A two-electron GaAs quantum dot in a magnetic field

Two electrons move in a continuous plane with ħω₀ = 2 meV of parabolic confinement and a perpendicular field of 0.3 T. GaAs is modelled by one band with m* = 0.067, dielectric constant 12.4 and |g*| = 0.44, taking 1 hartree = 27211.4 meV and μ_B = 0.057884 meV/T as exact. Is the ground state a singlet or a triplet?

Bounds on ε, on energies and on the fields at which levels change order are rounded outwards (lower ones down, upper ones up). Percentages come from the printed bounds.

In meV, ½ħω_c = 0.057884 × 0.3/0.067 = 0.259182, ħω = √(2² + 0.259182²) = 2.01672, and the effective hartree is 27211.4 × 0.067/12.4² = 11.8572. So the relative motion is p² + r²/4 + λ/r with λ = √(11.8572/2.01672) = 2.42476. If λ/r raises its lowest level of angular momentum m by ε, the energy is 2.01672(2 + m + ε) − 0.259182m, less 0.44 × 0.057884 × 0.3 = 0.0076407 for the triplets of odd m. Only m ≥ 0 can win.

In the free state, Bazley gives ε ≥ min(λ/⟨r⟩, 2), and first order ε ≤ λ⟨r⟩/(2m + 1). The tangent 1/r ≥ 3/2a − r²/2a³ leaves an oscillator.
m | ⟨r⟩ | Bazley | a | tangent | first order
0 | √(π/2) | 1.934 | 1.9 | 1.9143 + 1(√0.2930 − 1), so 1.455 | 3.039
1 | (3/2)√(π/2) | 1.289 | 2.3 | 1.5814 + 2(√0.6014 − 1), so 1.132 | 1.520
2 | (15/8)√(π/2) | 1.031 | 2.6 | 1.3989 + 3(√0.7241 − 1), so 0.951 | 1.140

Now let f be that state times n powers of r. Rayleigh–Ritz gives upper bounds, and the inner projection λ/r ≥ λ|g⟩⟨g|r|g⟩⁻¹⟨g|, on the functions g = (free Hamiltonian − energy)f, gives lower ones.
m | at λ = 0 | simple bounds | n = 8
0 | 4.033 | [7.933, 10.163] | [8.03691, 8.03692]
1 | 5.783 | [8.382, 8.849] | [8.52736, 8.52737]
2 | 7.549 | [9.627, 9.848] | [9.72691, 9.72692]
The tangent at a = 3 puts m = 3 above 10.983 even with the Zeeman term, and rises by about 1.6 for each further m. So the ground state is the m = 0 singlet, with the m = 1 triplet 0.49044 to 0.49046 meV higher. Of the listed m, the simple bounds would leave m = 0 and 1 open.

The first five m have these energies at other fields, where a higher m may lie lower.
B (T) | ħω | λ | m = 0 | m = 1 | m = 2 | m = 3 | m = 4
0 | √(4 + 0²) = 2.000 | 2.435 | [7.982, 7.983] | [8.731, 8.732] | [10.168, 10.169] | [11.845, 11.846] | [13.631, 13.632]
0.075 | √(4 + 0.06480²) = 2.001 | 2.434 | [7.985, 7.986] | [8.668, 8.669] | [10.044, 10.045] | [11.655, 11.656] | [13.379, 13.380]
0.15 | √(4 + 0.1296²) = 2.004 | 2.432 | [7.996, 7.997] | [8.613, 8.614] | [9.928, 9.929] | [11.475, 11.476] | [13.140, 13.141]
0.45 | √(4 + 0.38877²) = 2.0374 | 2.412 | [8.104, 8.105] | [8.471, 8.472] | [9.562, 9.563] | [10.872, 10.873] | [12.316, 12.317]
0.6 | √(4 + 0.5184²) = 2.066 | 2.396 | [8.197, 8.198] | [8.445, 8.446] | [9.433, 9.434] | [10.636, 10.637] | [11.981, 11.982]
0.9 | √(4 + 0.7775²) = 2.146 | 2.351 | [8.455, 8.456] | [8.475, 8.476] | [9.278, 9.279] | [10.287, 10.288] | [11.455, 11.456]

These selected pairs of levels provably change order:
m | n | between (T) | width/upper end | time
0 and 1 | 2 | 0.848 and 0.944 | 10% | 0.32 s
0 and 1 | 3 | 0.92825 and 0.92833 | 0.0086% | 0.25 s
0 and 1 | 4 | 0.92829 and 0.92830 | 0.0011% | 0.25 s
1 and 3 | 8 | 3.35463 and 3.35464 | 0.00030% | 0.25 s
1 and 2 | 8 | 2.97254 and 2.97255 | 0.00034% | 0.25 s